Sturmian bounds for H₁₂¹¹⁺ as a twisted hexagonal prism

Nuclei 1–6 (charge 1) are at height z = 0.6, 1.5 from the z axis, at azimuths 7.5°, 67.5°, …, 307.5°; nuclei 7–12 (charge 1) are at height z = −0.6, 1.5 from the z axis, at azimuths −7.5°, 52.5°, …, 292.5°. They are held fixed. An electron in ℝ³, at distances r₁, …, r₁₂ from them, has H = −½Δ − 1/r₁ − … − 1/r₁₂ in atomic units. We enclose its ground energy E.

Bounds are rounded outwards (lower ones down, upper ones up). Gaps come from the printed bounds.

The point group D₆ makes all 12 sites equivalent. The table gives the distances Rᵢⱼ, the potential of the other charges Zⱼ, and ⟨H⟩ (rounded up) in each nucleus's own 1s orbital. Distances, overlaps and matrices are shown rounded, but used unrounded.
site | to 1–12 | Σ Zⱼ/Rᵢⱼ | 1s energy
1 | 1.26, 1.5 (×2), 1.66, 2.19, 2.60 (×2), 2.67, 3, 3.02, 3.21 | 5.31 | −5.39
Site 1 gives E ≤ −5.39, and merging all 12 units of charge gives E ≥ −72.

In the inner product of −½Δ + k²/2, k/rᵢ = Σₙ Pᵢₙ/n, where Pᵢₙ projects on the n² Sturmians of shell n about site i (hydrogen orbitals, all with exponent k). So H ≥ −k²/2 exactly when K = Σ ZᵢPᵢₙ/n is at most k (Birman–Schwinger). Past shell N, replacing 1/n by 1/(N+1) raises K and gives a lower bound on E, while replacing it by 0 gives an upper bound. As Σₙ Pᵢₙ = 1, either leaves a finite matrix.

For N = 1, K ≤ 6 + ½Σ ZᵢPᵢ₁, and that sum's nonzero eigenvalues are those of Mᵢⱼ = S(Rᵢⱼ)Zⱼ, with the overlap S(R) = (1+kR)e^(−kR). For a positive v, the top one lies between the least and greatest (Mv)ᵢ/vᵢ (Collatz–Wielandt). At k = 6.6, S(1.26) = 0.0022, S(1.5) = 0.00055 and the rest are under 0.0005. Each row sums to 1 + 0.0022 + 2×0.00055 + …, which unrounded is at most 1.004. So K ≤ 6 + 1.004/2 ≤ 6.6, and E ≥ −21.78.
For the upper bound, K ≥ Σ ZᵢPᵢ₁. At k = 2, S(1.26) = 0.282, S(1.5) = 0.199, S(1.66) = 0.156, S(2.19) = 0.068, S(2.60) = 0.034, S(2.67) = 0.031, S(3) = 0.017, S(3.02) = 0.017 and S(3.21) = 0.012. Each row sums to 1 + 0.282 + 2×0.199 + 0.156 + 0.068 + 2×0.034 + 0.031 + 0.017 + 0.017 + 0.012, which unrounded is at least 2.050. So K reaches 2.050 ≥ 2, and E ≤ −2.

More shells, with k tuned, give these bounds in interval arithmetic. Only functions invariant under D₆ are needed, as the ground state is positive.
N | functions | tail 12/(N+1) | lower | upper | gap/(−E) | time
1 | 1 | 6 | −21.2 | −2.0 | 287% | 10 ms
2 | 5 | 4 | −11.1 | −3.3 | 117% | 10 ms
3 | 14 | 3 | −7.87 | −4.58 | 49% | 10 ms
4 | 30 | 12/5 | −7.00 | −5.63 | 20% | 20 ms
6 | 91 | 12/7 | −6.72 | −6.56 | 2.4% | 30 ms
8 | 204 | 4/3 | −6.703 | −6.675 | 0.42% | 90 ms
12 | 650 | 12/13 | −6.6955 | −6.6883 | 0.11% | 0.8 s
16 | 1496 | 12/17 | −6.6941 | −6.6912 | 0.043% | 4.8 s
17 | 1785 | 2/3 | −6.6940 | −6.6915 | 0.037% | 7.3 s
From N = 8 to 17 the gap falls like N^−3.2. The upper bound passes site 1's −5.39 by N = 4. An uncertified Ritz calculation in 552 Gaussians gives −6.6930.

A cut only misprices the weight beyond it. Here, uncertified, are the N = 17 trial state's weights ⟨Pᵢₙ⟩ in percent, the Gaussians' ⟨1/rᵢ⟩ = −∂E/∂Zᵢ, and the same derivative of the N = 2 lower bound.
site | n=1 | 2 | 3 | 4 | 5 | 6 | n>6 | ⟨1/rᵢ⟩ | at N=2
1 | 4.2 | 12.4 | 22.0 | 24.8 | 19.3 | 11.4 | 5.9 | 0.621 | 1.76
So ⟨−½Δ⟩ ≈ −6.693 + 12×0.621 ≈ 0.76.

Multiplying every length by t, at N = 12, with the nuclear repulsion U ≥ 31.83/t:
t | E | gap/(−E) | E + U at least
0.25 | [−20.8396, −20.8359] | 0.018% | 106
0.5 | [−12.1367, −12.1319] | 0.040% | 51.5
0.75 | [−8.6138, −8.6080] | 0.067% | 33.8
1 | [−6.6955, −6.6883] | 0.11% | 25.1
1.25 | [−5.4862, −5.4772] | 0.16% | 19.9
1.5 | [−4.654, −4.642] | 0.26% | 16.5
2 | [−3.583, −3.563] | 0.56% | 12.3
E rises with t (Lieb–Simon), so each row's lower bound holds out to the next, starting from −72 at t = 0. That keeps E + U above hydrogen's −0.5 for all t ≤ 2.